Proving the ground-state spin of a seven-site cluster with 13 bonds as the repulsion varies

The seven sites have one orbital each, and the 13 bonds are 1–2–…–7, 1–4, 1–6, 2–6, 3–5, 3–7, 4–7 and 5–7. The Hamiltonian is H = −t Σ hᵢⱼ + U Σ nᵢ↑nᵢ↓, where hᵢⱼ = Σσ (c†ᵢσ cⱼσ + h.c.) hops along a bond. Here t = −1, so energies are in units of |t|.

E(S) is the finite model's lowest energy with six electrons and total spin S. Which spin is lowest at each point of 3 ≤ U ≤ 8?

Lower bounds are rounded down (after a tiny safety margin that can shift even round values), intervals where the spin is proved are rounded inwards, and those that contain a crossing outwards. Percentages come from the printed intervals.

The one-electron levels are −2.242, −2, −1, 0, 0.185, 1.272 and 3.784, so six free electrons close a shell below a gap of 1.000. Values on a grid prove nothing in between, but each E is a minimum of functions linear in U, and so is concave. It therefore lies above the chord through any two lower bounds, between their points, and below the straight line ⟨H(U)⟩ of any one trial state, whose slope is that state's number of doubly occupied sites. The lower bounds below come from verified Cholesky factorizations (the numbers of multiplets are 490 for S = 0 and 588 for S = 1; 2.2 s in all), and the lines from the lowest state at each point, rounded upwards.

U | E(0) ≥ | line above E(0) | E(1) ≥ | line above E(1) | other spins ≥
3 | −7.0763 | −9.6356 + 0.8532U | −6.8442 | −8.7984 + 0.6515U | −5.5738
4 | −6.3127 | −9.023 + 0.6777U | −6.2610 | −8.334 + 0.5183U | −5.2079
4.3 | −6.1166 | −8.8241 + 0.6297U | −6.1109 | −8.1857 + 0.4826U | −5.1159
4.5 | −6.0186 | −8.1643 + 0.4769U | −6.0166 | −8.0861 + 0.4599U | −5.0586
4.7 | −5.9252 | −8.0705 + 0.4565U | −5.9269 | −7.9862 + 0.4382U | −5.0044
5 | −5.7927 | −7.9296 + 0.4274U | −5.8001 | −7.8371 + 0.4075U | −4.9285
5.4 | −5.6290 | −7.7428 + 0.3915U | −5.6448 | −7.641 + 0.3697U | −4.8365
6 | −5.4089 | −7.469 + 0.3434U | −5.4383 | −7.3573 + 0.3199U | −4.7157
6.8 | −5.1566 | −7.123 + 0.2892U | −5.2053 | −7.0055 + 0.2648U | −4.5815
8 | −4.8495 | −6.6566 + 0.2259U | −4.9273 | −6.5439 + 0.2021U | −4.4240

The lines above E(1) from U = 6.8 and 8 meet at U ≈ 7.362, at a height of −5.0560. The nearest rival chord, under E(0), is at −5.0128 there and clears both ends too, so S = 1 on that whole interval. Between U = 4.5 and 4.7, the chord under E(1) minus the line −8.1643 + 0.4769U above E(0) goes from 0.00165 to −0.00403, which gives S = 0 from 4.5 up to 4.55. Between U = 4.7 and 4.5, the chord under E(0) minus the line −7.9862 + 0.4382U above E(1) goes from 0.00146 to −0.0043, which gives S = 1 from 4.7 down to 4.65. The points were chosen one at a time, each near the middle of a stretch that was still open, skipping any where the two lowest E(S) nearly tie numerically at both ends. Using every interval's chords and the lines from its two ends, they decide this much:

point added | proved | share of the range left open
3 and 8 | S = 0 on (3, 3.49); S = 1 on (7.69, 8) | 84%
6 | S = 0 on (3, 3.6); S = 1 on (5.88, 6.72) and (7, 8) | 51%
5 | S = 0 on (3, 3.69); S = 1 on (4.98, 5.29), (5.55, 6.72) and (7, 8) | 37%
4.5 | S = 0 on (3, 3.76) and (4.48, 4.53); S = 1 on (4.85, 5.29), (5.55, 6.72) and (7, 8) | 32%
4 | S = 0 on (3, 4.27) and (4.37, 4.53); S = 1 on (4.85, 5.29), (5.55, 6.72) and (7, 8) | 19%
4.7 | S = 0 on (3, 4.27) and (4.37, 4.55); S = 1 on (4.65, 5.29), (5.55, 6.72) and (7, 8) | 15%
6.8 | S = 0 on (3, 4.27) and (4.37, 4.55); S = 1 on (4.65, 5.29) and (5.55, 8) | 9.2%
5.4 | S = 0 on (3, 4.27) and (4.37, 4.55); S = 1 on (4.65, 8) | 4.0%
4.3 | S = 0 on (3, 4.55); S = 1 on (4.65, 8) | 2.0%

The singlet and the triplet cross somewhere in 4.55 ≤ U ≤ 4.65. At U = 4.7 their lines' slopes are 0.4565 and 0.4382, so raising U favours the triplet.